Pairing the squares of a quadratic Hamiltonian

A particle in the plane has coordinates x, y and momenta p, q, with [x, p] = [y, q] = i. Find the lowest energy E₀ of H = (p − y)² + (y + q)² + (2x + 2y)² + (3y)².

E₀ is rounded down, and the product state's energy is rounded up. Percentages come from the rounded numbers as printed.

Number the squared operators in order, with [Lⱼ, Lₖ] = icⱼₖ. Then Lⱼ² + Lₖ² ≥ |cⱼₖ|, the difference being (Lⱼ ± iLₖ)†(Lⱼ ± iLₖ). The pairings give
  c₁₂ = −1 and c₃₄ = 0: H ≥ 1
  c₁₃ = −2 and c₄₂ = 3: H ≥ 5
  c₁₄ = 0 and c₂₃ = −2: H ≥ 2

Rotating L₂, L₃ and L₄ keeps H, and turns the first pairing's bound into n·(e ± b) for any unit vector n, where e and b are the two columns above. A rotation of all four makes two pairs that commute with each other, so the best n is sharp. Here e + b = (−1, 1, −2) and e − b = (−1, −5, 2), with squared lengths 6 and 30. So E₀ = √30 > 5.477.

With symmetrized products, H = 4x² + 8xy + 15y² − 2yp + 2yq + p² + q². The best centred product state has √(4·1) + √(15·1 − 1²) = 2 + √14 < 5.742, which is 4.8% too high, while the best plain pairing, 5, is 8.7% too low.